Spin conditions in density-matrix bounds: HAsOH, (7e, 6o)

The model geometry is planar Cs, with these bond lengths in Å: As–O 1.80; O–H1 0.97; As–H2 1.53. Angles: H1–O–As 108°, H2–As–O 92°. Dihedral: H1–O–As–H2 180°. H is the Coulomb Hamiltonian of 7 electrons in the 6 natural orbitals of a ²A″ CASSCF/cc-pVDZ solution, with 18 inner orbitals (14 a′, 4 a″) kept full. This finite model is defined by its integrals in double precision, and its lower bounds say nothing about the continuum.

Orbitals (Cs labels; main atomic weights):
1 (a″): O 2pπ
2 (a′): σ(O–H1); O 2p 56%, H1 1s 26%
3 (a′): σ(As–H2); H2 1s 45%, As 4p 41%
4 (a″): As 4pπ
5 (a′): σ*(As–H2); H2 1s 46%, As 4p 42%
6 (a′): σ*(O–H1); H1 1s 61%, O 2p 24%

The determinant Φ with occupations |222100⟩ and unpaired spins up lies at −2310.1756 hartree. E is H's lowest doublet eigenvalue, in millihartree (mEh) from there, and −E will be called the correlation energy. How much does each way of imposing the spin tighten the lower bound, and can the bounds order the doublet and the quartet of this H?

Energy bounds are rounded outwards (lower ones down, upper ones up). The gaps and percentages that follow come from the printed numbers, and are rounded up where marked ≤.

⟨H⟩ is linear in the one- and two-electron density matrices (the moments), so its minimum under conditions that every state obeys is a lower bound, here certified in interval arithmetic. The minimizing moments are called the optimum. With annihilators a, occupations n = a†a and their total N, ⟨B†B⟩ ≥ 0 for any linear combination B of monomials aa (D), a†a† (Q) or a†a (G). For aaa (T1) or a†aa (T2), the three-electron terms cancel in ⟨B†B + BB†⟩ ≥ 0. T2′ is ⟨B†B + CC†⟩ ≥ 0, where C is of type a†aa and B adds single annihilators to it.

Full CI (102 ²A″ functions) gives a state Ψ with the leading weights |222100⟩ 0.974, |220120⟩ 0.011, |202102⟩ 0.0072, |211102⟩ 0.0025, |211120⟩ 0.0019, |221110⟩ 0.0011 and occupations 1.998, 1.979, 1.971, 1.001, 0.028, 0.022. Ψ proves E ≤ −40.116 and is numerically exact, so a lower bound's gap to that is its own slack. The lowest quartet (⁴A″, led by |221110⟩ 0.927, |212110⟩ 0.060) is at most 393.507 and the lowest sextet (⁶A′, led by |121111⟩ 0.965, |112111⟩ 0.028) is at most 1058.9.

With only ⟨X(N − 7)⟩ = 0, for X = 1 or a†a, every spin is admitted. ⟨X(S_z − 1/2)⟩ = 0 admits every S ≥ 1/2. ⟨S²⟩ = 3/4 can also be put on spin-averaged moments. One can also fix ⟨S²⟩ together with any S_z of the doublet. In the top component, S_z = 1/2, which is Ψ's and has 4 ↑ and 3 ↓ electrons, ⟨S₋S₊⟩ = 3/4 − 1/2×3/2 = 0, so ⟨XS₊⟩ = 0 as well.

Lower bounds on E, with gaps over the correlation energy:
imposed | moments | DQG | DQG+T1 | DQG+T1+T2′ | seconds | ⟨S²⟩ at DQG
no spin | 204 | −42.065 (4.9%) | −40.426 (0.77%) | −40.136 (0.050%) | 0.07/0.1/0.5 | 0.76
S², averaged | 204 | −42.057 (4.8%) | −40.412 (0.74%) | −40.135 (0.047%) | 0.05/0.1/0.6 | 0.75
S_z = 1/2 alone | 500 | −40.828 (1.8%) | −40.183 (0.17%) | −40.118 (≤ 0.0050%) | 0.2/0.3/2.2 | 0.75
S², S_z = 1/2, S₊ | 500 | −40.819 (1.8%) | −40.179 (0.16%) | −40.118 (≤ 0.0050%) | 0.2/0.3/2.4 | 0.75

The top component closes 64% of the averaged DQG gap.

Even in the top component, the DQG optimum violates T1, for example on orbitals 1 [O 2pπ], 2 [σ(O–H1)], 3 [σ(As–H2)], 4 [As 4pπ] and 5 [σ*(As–H2)]. Take B₁ = a₃↓a₂↓a₁↓, B₂ = a₅↓a₄↓a₂↓ and B₃ = a₅↓a₄↓a₃↓ (braces are anticommutators).
rounded mean of | Ψ | DQG
{B₁†, B₁} = n₁↓n₂↓n₃↓ + (1−n₁↓)(1−n₂↓)(1−n₃↓) = 1 − n₁↓ − n₂↓ − n₃↓ + n₁↓n₂↓ + n₁↓n₃↓ + n₂↓n₃↓ | 0.9743 | 0.9767
{B₂†, B₂} = n₂↓n₄↓n₅↓ + (1−n₂↓)(1−n₄↓)(1−n₅↓) | 0.0085 | 0.0072
{B₃†, B₃} = n₃↓n₄↓n₅↓ + (1−n₃↓)(1−n₄↓)(1−n₅↓) | 0.0015 | 0.0012
{B₁†, B₂} = −[n₂↓ + (1−n₂↓)]a†₁↓a†₃↓a₅↓a₄↓ = −a†₁↓a†₃↓a₅↓a₄↓ | 0.0009 | 0.0076
{B₁†, B₃} = [n₃↓ + (1−n₃↓)]a†₁↓a†₂↓a₅↓a₄↓ = a†₁↓a†₂↓a₅↓a₄↓ | 0.0052 | 0.0288
{B₂†, B₃} = [n₄↓n₅↓ − (1−n₄↓)(1−n₅↓)]a†₂↓a₃↓ = −(1 − n₄↓ − n₅↓)a†₂↓a₃↓ | −0.0035 | −0.0034
For B = B₁ − 8B₂ − 18B₃, the last column gives ⟨B†B + BB†⟩ = 0.9767 + 64×0.0072 + 324×0.0012 − 16×0.0076 − 36×0.0288 − 288×0.0034 = −0.3113, against 0.7947 in Ψ. Alone, this 3×3 block gives E ≥ −40.662, closing 22% of the gap.

There too, the DQG optimum violates T2, for example on orbitals 1 [O 2pπ], 2 [σ(O–H1)], 3 [σ(As–H2)], 4 [As 4pπ], 5 [σ*(As–H2)] and 6 [σ*(O–H1)]. Take B₁ = a†₁↓a₆↑a₅↑, B₂ = a†₄↓a₆↑a₃↑ and B₃ = a†₄↓a₆↑a₂↑.
rounded mean of | Ψ | DQG
{B₁†, B₁} = (1−n₁↓)n₅↑n₆↑ + n₁↓(1−n₅↑)(1−n₆↑) = n₁↓ − n₁↓n₅↑ − n₁↓n₆↑ + n₅↑n₆↑ | 0.9743 | 0.9764
{B₂†, B₂} = n₃↑(1−n₄↓)n₆↑ + (1−n₃↑)n₄↓(1−n₆↑) | 0.0086 | 0.0071
{B₃†, B₃} = n₂↑(1−n₄↓)n₆↑ + (1−n₂↑)n₄↓(1−n₆↑) | 0.0017 | 0.0013
{B₁†, B₂} = −[n₆↑ + (1−n₆↑)]a†₄↓a†₅↑a₃↑a₁↓ = −a†₄↓a†₅↑a₃↑a₁↓ | −0.0030 | 0.0029
{B₁†, B₃} = −[n₆↑ + (1−n₆↑)]a†₄↓a†₅↑a₂↑a₁↓ = −a†₄↓a†₅↑a₂↑a₁↓ | −0.0070 | −0.0279
{B₂†, B₃} = [(1−n₄↓)n₆↑ − n₄↓(1−n₆↑)]a†₃↑a₂↑ = −(n₄↓ − n₆↑)a†₃↑a₂↑ | 0.0035 | 0.0034
For B = B₁ − 9B₂ + 20B₃, the last column gives ⟨B†B + BB†⟩ = 0.9764 + 81×0.0071 + 400×0.0013 − 18×0.0029 − 40×0.0279 − 360×0.0034 = −0.3207, against 0.8649 in Ψ. Alone, this 3×3 block gives E ≥ −40.718, closing 14% of the gap.

With averaged moments, the DQG optimum violates T1, for example on orbitals 3 [σ(As–H2)], 4 [As 4pπ] and 5 [σ*(As–H2)]. Take B₁ = a₅↑a₄↑a₃↓ and B₂ = a₅↑a₄↓a₃↑.
rounded mean of | averaged Ψ | DQG
{B₁†, B₁} = n₃↓n₄↑n₅↑ + (1−n₃↓)(1−n₄↑)(1−n₅↑) = 1 − n₃↓ − n₄↑ − n₅↑ + n₃↓n₄↑ + n₃↓n₅↑ + n₄↑n₅↑ | 0.0015 | 0.0003
{B₂†, B₂} = n₃↑n₄↓n₅↑ + (1−n₃↑)(1−n₄↓)(1−n₅↑) | 0.0021 | −0.0009
{B₁†, B₂} = [n₅↑ + (1−n₅↑)]a†₃↓a†₄↑a₄↓a₃↑ = a†₃↓a†₄↑a₄↓a₃↑ | −0.0004 | 0.0031
The last column's −0.0009 for B₂ is already impossible, and the cross term makes it worse. For B = B₁ − B₂, ⟨B†B + BB†⟩ = 0.0003 − 0.0009 − 2×0.0031 = −0.0068, against 0.0044 in the averaged Ψ.

The quartet is bounded with averaged moments and ⟨S²⟩ = 15/4. With the top component's bounds and the two trial energies, that encloses its height above the doublet.
conditions | quartet ≥ | at least | at most
DQG | 352.7 | 352.7 − (−40.116) = 392.816 | 393.507 − (−40.819) = 434.326
DQG+T1 | 365.2 | 365.2 − (−40.116) = 405.316 | 393.507 − (−40.179) = 433.686
DQG+T1+T2′ | 369.5 | 369.5 − (−40.116) = 409.616 | 393.507 − (−40.118) = 433.625
DQG proves that the doublet is the lower of the two in these orbitals, and the last rung pins the splitting to a width of 24.009, or 5.5% of the trial energies' difference.